Three proposed lower bounds for three attracting masses, 3, 5 and 7

In the 3D continuum (ħ = 1), three particles with masses 3, 5 and 7 have
H = p₁²/6 + p₂²/10 + p₃²/14 − 3/r₁₂ − 1/r₁₃ − 3/r₂₃.
E is the bottom of the spectrum at zero total momentum.
Test these claims.
(a) Replace each −g/r by its tangent in r², −3g/(2d) + gr²/(2d³), with g/d³ = 4mᵢmⱼ. All six modes then have frequency √60, so E ≥ 3√60 − 1.5·(540^(1/3) + 84^(1/3) + 1260^(1/3)).
(b) The local energy of exp(−45r₁₂/16 − 1.05r₁₃ − 35r₂₃/8) is at least its value for a large triangle, where the 1/r terms vanish and no cosine exceeds 1: E ≥ (−135/16 − 1.05 − 105/8 − 63/16 − 315/32 − 21/8)/4.
(c) Pair 23 has at least −105/8, and particle 1, with reduced mass 2.4, is bound best when the pair is one point, so E ≥ −105/8 − 2.4·4²/2.

Final and intermediate bounds are rounded outwards (lower ones down, upper ones up) unless marked otherwise, with their coefficients rounded in the safe direction. Gaps come from the printed bounds.

1. A trial state. Any state's mean energy bounds E from above. Put r₁₂ = x + y, r₁₃ = x + z, r₂₃ = y + z, with volume r₁₂r₁₃r₂₃ dx dy dz. For the weight exp(−αx − βy − γz), let Π = αβγ. In units of 1/Π³, the overlap (the integral of 1) is 2(α + β + γ)(αβ + αγ + βγ) − 4Π, and the integral of 1/r₁₂ is 2α²β² + (α + β + γ)Π. By parts, ψ = e^(−F) has ⟨p²⟩ = ⟨∇²F⟩/2. Take ψ = exp(−3r₁₂/2 − r₁₃ − 5r₂₃/2).
ψ² has (α, β, γ) = (5, 8, 7), Π = 280 and overlap 2·20·131 − 4·280 = 4120. 1/r₁₂ gives 2·40² + 5600 = 8800, 1/r₁₃ gives 2·35² + 5600 = 8050 and 1/r₂₃ gives 2·56² + 5600 = 11872.
Then p₁² gives (3/2)·8800 + 8050 = 21250, p₂² gives (3/2)·8800 + (5/2)·11872 = 42880 and p₃² gives 8050 + (5/2)·11872 = 37730. The kinetic energy is (1/6)·21250 + 0.1·42880 + (1/14)·37730 = 31574/3 and the net attraction is 3·8800 + 8050 + 3·11872 = 70066.
Multiplying the exponents by λ gives ⟨H⟩ ≤ 2.5546λ² − 17.006λ. At λ ≈ 3.329, E ≤ −17.006²/(4·2.5546) ≤ −28.30.

2. A bound that holds. Each of these momenta is conjugate to its pair's separation, and is squared using p₁ + p₂ + p₃ = 0:
k₁₂ = 3p₁/4 − p₂/4, k₁₂² = 3p₁²/4 + p₂²/4 − 3p₃²/16
k₁₃ = 2p₁/3 − p₃/3, k₁₃² = 2p₁²/3 − 2p₂²/9 + p₃²/3
k₂₃ = 0.43p₂ − 0.57p₃, k₂₃² = −0.2451p₁² + 0.43p₂² + 0.57p₃²
The kinetic energy is at least 0.206k₁₂² + 0.0733k₁₃² + 0.15k₂₃², term by term:
p₁²: (3/4)·0.206 + (2/3)·0.0733 − 0.2451·0.15 ≤ 1/6
p₂²: (1/4)·0.206 − (2/9)·0.0733 + 0.43·0.15 ≤ 0.1
p₃²: −(3/16)·0.206 + (1/3)·0.0733 + 0.57·0.15 ≤ 1/14
As ak² − g/r ≥ −g²/(4a), E ≥ −(9/0.206 + 1/0.0733 + 9/0.15)/4 ≥ −29.34.

3. The claims.
(a) comes to −11.75 (rounded down), and is false: the trial state lies at least 16.55 below it. −1/r is concave in r², so its tangents lie above it, and the number is an upper bound.
(b) comes to −9.76 (rounded down), and is false: the trial state lies at least 18.54 below it. Those exponents are half the cusp values, so −3/(2r₁₂) − 1/(2r₁₃) − 3/(2r₂₃) is left over and the local energy has no lower bound.
(c) comes to −32.33 (rounded down), and is sound. In Jacobi coordinates the kinetic energy has no cross term, and at fixed r₂₃ the outer part can be shared as 3 : 1 between two atoms.

Result: −29.34 ≤ E ≤ −28.30. Relative to the trial state's total binding, 28.30, the gaps are 3.7% (shared kinetic energy) and 14.2% (claim (c)).